How small can Ta⁵⁹⁺ be?

Ta⁵⁹⁺ (silicon-like tantalum) has 14 electrons and a fixed nucleus, with H = Σᵢ(−½∇ᵢ² − 73/rᵢ) + W (continuum, nonrelativistic, atomic units), where W sums 1/rᵢⱼ over 91 pairs. What do bounds on energies prove about ⟨Σrᵢ⟩, ⟨Σrᵢ²⟩ and ⟨Σ1/rᵢ²⟩ in an exact ground state, of energy E?

Bounds are rounded outwards (lower ones down, upper ones up), as are the two percentages that pin ⟨Σ1/rᵢ²⟩. The gap and percentages come from the printed numbers.

The Hartree–Fock determinant [Ne] 3s² 3p² ³P gives E ≤ −10941. So for an observable A and any number t, a lower bound L on H + tA gives, in the ground state, t⟨A⟩ ≥ L − E ≥ L + 10941. Smearing the 14 electrons to Gaussians of width s lowers their repulsion, and their difference from a screening charge (charges q shaped like exp(−r²/a²)) has a positive Coulomb energy. Dropping that square gives Onsager's inequality W ≥ Σᵢu(rᵢ) − D, with u(r) = maxₛ[Σq erf(r/√(a² + s²))/r − 1/(√(2π)s)] and D = ΣΣqq′/√(π(a² + a′²)). That leaves independent electrons, whose lowest levels we add up. At t = 0, (q, a) = (1.9, 0.021), (6.7, 0.062), (5.4, 0.17) gives D ≤ 938.50 (the unrounded sum of self-energies near 68.6, 289, 68.4 and cross terms near 219, 67.6, 226). At a few radii, with one term for each Gaussian and the smeared electron's self-energy last, adding the terms as rounded:

r | best s | u(r) | screened charge 73 − ru
0.01 | 0.014 | 81 + 118 + 36 − 28 = 207 | 70.9
0.02 | 0.016 | 68 + 114 + 36 − 25 = 193 | 69.1
0.05 | 0.026 | 36.7 + 94.7 + 34.5 − 15.3 = 150.6 | 65.5
0.1 | 0.046 | 18.9 + 62.5 + 31.2 − 8.7 = 103.9 | 62.6
0.2 | 0.091 | 9.5 + 33.2 + 23.2 − 4.4 = 61.5 | 60.7
0.5 | 0.25 | 3.78 + 13.32 + 10.59 − 1.60 = 26.09 | 60.0

Lower bounds on the filled levels of −½∇² − 73/r + u are 1s² −2473.29, 2s² −544.85, 2p⁶ −532.76, 3s² −225.14, 3p² −220.53, so E ≥ −10124.18 − 938.50 ≥ −11063. That gap, 122 or 1.1% of the upper bound's size, gets divided by t, so t can't be small, while a large t distorts the atom.

The virial theorem puts the kinetic energy at T ≤ 11063. Hardy's inequality gives ⟨Σ1/rᵢ²⟩ ≤ 8T ≤ 88504. Filling oscillator shells, 2 × 1.5 + 6 × 2.5 + 6 × 3.5 = 39, gives ⟨Σrᵢ²⟩ ≥ 39²/2T ≥ 0.068. Filling hydrogenic ones gives ⟨Σ1/rᵢ⟩ ≤ 2√((2/2 + 8/8 + 4/18)T) ≤ 314, so ⟨Σrᵢ⟩ ≥ 14²/314 ≥ 0.62. Adding tA to the one-electron potential, and refitting the screening, gives, around the best t:

A | t | L | ⟨A⟩
Σ1/rᵢ² | −0.015 | −11495 | ≤ 36934
Σ1/rᵢ² | −0.03 | −11997 | ≤ 35200
Σ1/rᵢ² | −0.07 | −13911 | ≤ 42429
Σ1/rᵢ² | 0.015 | −10685 | ≥ 17066
Σ1/rᵢ² | 0.03 | −10352 | ≥ 19633
Σ1/rᵢ² | 0.07 | −9621 | ≥ 18857
Σrᵢ | 500 | −10403 | ≥ 1.07
Σrᵢ | 1000 | −9822 | ≥ 1.11
Σrᵢ | 2000 | −8733 | ≥ 1.10
Σrᵢ² | 2000 | −10716 | ≥ 0.112
Σrᵢ² | 5000 | −10335 | ≥ 0.121
Σrᵢ² | 10000 | −9792 | ≥ 0.114

With the term 5000r², (q, a) = (1.7, 0.02), (6.2, 0.06), (6.1, 0.11) gives D ≤ 1081.48 and, per electron, the lower bounds 1s² −2456.11, 2s² −493.63, 2p⁶ −491.36, 3d⁴ −101.30, so H + tA ≥ −9252.84 − 1081.48 ≥ −10335. Hence ⟨Σrᵢ²⟩ ≥ (−10335 + 10941)/5000 ≥ 0.121. Compared with t = 0, this filling has 4 more in 3d, with 2 fewer in 3s and 2 fewer in 3p.

With the term 1000r, (q, a) = (1.7, 0.02), (6.7, 0.06), (5.6, 0.12) gives D ≤ 1067.46 and, per electron, the lower bounds 1s² −2439.11, 2p⁶ −452.00, 2s² −451.81, 3d⁴ −64.99, so H + tA ≥ −8753.80 − 1067.46 ≥ −9822. Hence ⟨Σrᵢ⟩ ≥ (−9822 + 10941)/1000 ≥ 1.11.

The term −0.03/r² lowers the effective l of s states to √(¼ − 0.06) − ½ = −0.064. Then (q, a) = (1.9, 0.019), (6.6, 0.06), (5.5, 0.16) gives D ≤ 978.57 and, per electron, the lower bounds 1s² −2840.05, 2s² −583.35, 2p⁶ −542.45, 3s² −235.19, 3p² −222.98, so H + tA ≥ −11017.84 − 978.57 ≥ −11997. Hence ⟨Σ1/rᵢ²⟩ ≤ (−11997 + 10941)/(−0.03) ≤ 35200.

For comparison, per electron in the determinant's (not canonical) orbitals:

subshell | ⟨1/r²⟩ | ⟨r⟩ | ⟨r²⟩
1s | 10531 | 0.0207 | 0.000575
2s | 1201 | 0.0864 | 0.00873
2p | 398 | 0.0731 | 0.00645
3s | 320 | 0.203 | 0.0470
3p | 106 | 0.192 | 0.0424
sum over all 14 | 26704 | 1.44 | 0.236

So ⟨Σ1/rᵢ²⟩, of which 1s supplies 79%, is pinned between 73% and 132% of the determinant's value. The bound on ⟨Σrᵢ⟩ reaches 77% (from T alone, 43%), and that on ⟨Σrᵢ²⟩, of which 3s supplies 40%, reaches 51% (from T alone, 29%). Neither gets an upper bound, since for t < 0 the energy is unbounded below.